How a Zeeman field on C6 polarizes the rest of 1,2,4,5-tetrazine

1,2,4,5-Tetrazine, C₂H₂N₄, is the planar ring N–N–CH–N–N–CH, numbered 1 to 6 in that order. The ring atoms lie on a circle in the yz plane, with z pointing from its centre to the middle of N1–N2 and numbers increasing from +z towards +y, and outside bonds are radial. Its bonds, and their symmetric copies, are N1–N2 = 1.31, N2–C3 = 1.33 and C–H = 1.09 Å. Ĥ is the Coulomb Hamiltonian of 6 π electrons (36 more are frozen) in 6 orbitals: π₁² π₂² π₃² of Hartree–Fock (RHF) in cc-pVDZ, and the 3 virtual π combinations closest to the STO-3G space. Its rounded integrals define a finite-basis problem, not the continuum one. Energies are in Eh, with totals counted from E(RHF) = −294.611 Eh. The Fock levels are π₁ −0.645, π₂ −0.489, π₃ −0.436 (31% each on C3 and C6), π₄ 0.112, π₅ 0.164 (35% each on C3 and C6) and π₆ 0.373 (19% each on C3 and C6). Percentages are uncertified weights of orbitals on atoms and, below, of vectors in excitations i → a of the RHF determinant (only the largest are listed).

ψ is the lowest of 52 ¹Ag states (in D₂h), with energy E₀. Let O_b be the π spin S_z on atom b, in Löwdin-orthogonalized projections of the valence STO-3G functions. Adding −εO_a to Ĥ, where a is C6, changes ⟨O_b⟩ by εR_b to first order. Bound R_b, first when b is C3. Bounds are rounded outwards. Widths are taken from the printed bounds; other table entries, intermediate steps and diagnostics use unrounded values.

As an exception, the self-response's ratio to the uncoupled one comes from the printed numbers. Its range is rounded outwards.

R_b = 2⟨f|K⁻¹|g⟩, where K = Ĥ − E₀, and f and g are O_aψ and O_bψ, both triplets. An untimed diagonalization, then verified, supplies ψ and the gap in K ⪰ Δ for each symmetry in which f has a part:
symmetry | states | lowest state | Δ | f consists of | ‖f‖ | ‖g‖ | ⟨f, g⟩
³Ag | 42 | 34% π₁ → π₅ | 0.327 | 46% π₃ → π₆ and 42% π₁ → π₅ | 0.256 | 0.256 | 0.0656
³B₂u | 51 | 56% π₂ → π₄ | 0.177 | 70% π₃ → π₅ and 18% π₁ → π₆ | 0.3079 | 0.3079 | −0.0948

For any x and y, with residuals r = f − Kx and s = g − Ky, J = ⟨f, y⟩ + ⟨x, s⟩ is off by ⟨r|K⁻¹|s⟩. As ‖2K⁻¹ − 1/Δ‖ ≤ 1/Δ, R_b lies in 2J + (⟨r, s⟩ ± ‖r‖‖s‖)/Δ, summed over symmetries (Barnsley–Robinson). With x = y = 0 this is (0.06555 ± 0.2560×0.2560)/0.327 + (−0.09477 ± 0.3079×0.3079)/0.177 ≈ [−1.08, 0.41]. Taking x = f/ω, with f's mean excitation energy ω = 0.360 and 0.247, and y likewise, gives −0.4027 + (0.005100 ± 0.07141×0.07141)/0.327 + (−0.02624 ± 0.1620×0.1620)/0.177 ≈ [−0.70, −0.37]. Later rows make J stationary in larger spaces: the span of O_cψ over all atoms c, or excitations of the determinant. Widths are relative to the uncertified R_b = −0.488.
x and y | dimension | ms | 2J | centre shift | ± | R_b | relative width | R_a
x = y = 0 | 0 | 0.9 | 0 | −0.335 | 0.736 | [−1.08, 0.41] | 305% | [0.00, 1.48]
x ∝ f, y ∝ g | 2 | 1 | −0.403 | −0.133 | 0.164 | [−0.70, −0.37] | 68% | [1.13, 1.46]
span of all O_cψ | 3 | 2 | −0.407 | −0.141 | 0.172 | [−0.72, −0.37] | 72% | [1.13, 1.48]
singles | 5 | 1 | −0.311 | −0.502 | 0.763 | [−1.58, −0.04] | 316% | [0.80, 2.34]
up to doubles | 26 | 1 | −0.313 | −0.48 | 0.71 | [−1.51, −0.08] | 293% | [0.91, 2.34]
up to triples | 67 | 1 | −0.481 | −0.054 | 0.088 | [−0.63, −0.44] | 39% | [1.22, 1.41]
up to quadruples | 88 | 1 | −0.481 | −0.042 | 0.052 | [−0.58, −0.47] | 23% | [1.23, 1.35]

The 3 vectors made from the correlated ψ give an interval 4.1 times narrower than the 26 excitations of the determinant.

For all atoms, beside the uncertified sum over uncoupled RHF orbitals:
b | bonds from C6 | ⟨f, g⟩ | uncoupled | x ∝ f, y ∝ g | span of all O_cψ | up to quadruples | first of all the trial spaces to fix the sign
C6 | 0 | 0.1603 | 0.348 | [1.13, 1.46] | [1.13, 1.48] | [1.23, 1.35] | x ∝ f, y ∝ g
N1, N5 | 1 | −0.0847 | −0.142 | [−0.96, −0.62] | [−0.97, −0.62] | [−0.832, −0.734] | x ∝ f, y ∝ g
N2, N4 | 2 | 0.0192 | 0.005 | [0.24, 0.58] | [0.24, 0.59] | [0.351, 0.448] | x ∝ f, y ∝ g
C3 | 3 | −0.0292 | −0.074 | [−0.70, −0.37] | [−0.72, −0.37] | [−0.58, −0.47] | x ∝ f, y ∝ g

The signs provably alternate with the number of bonds. By the best bounds on R_a, the self-response is 3.53 to 3.88 times the uncoupled one.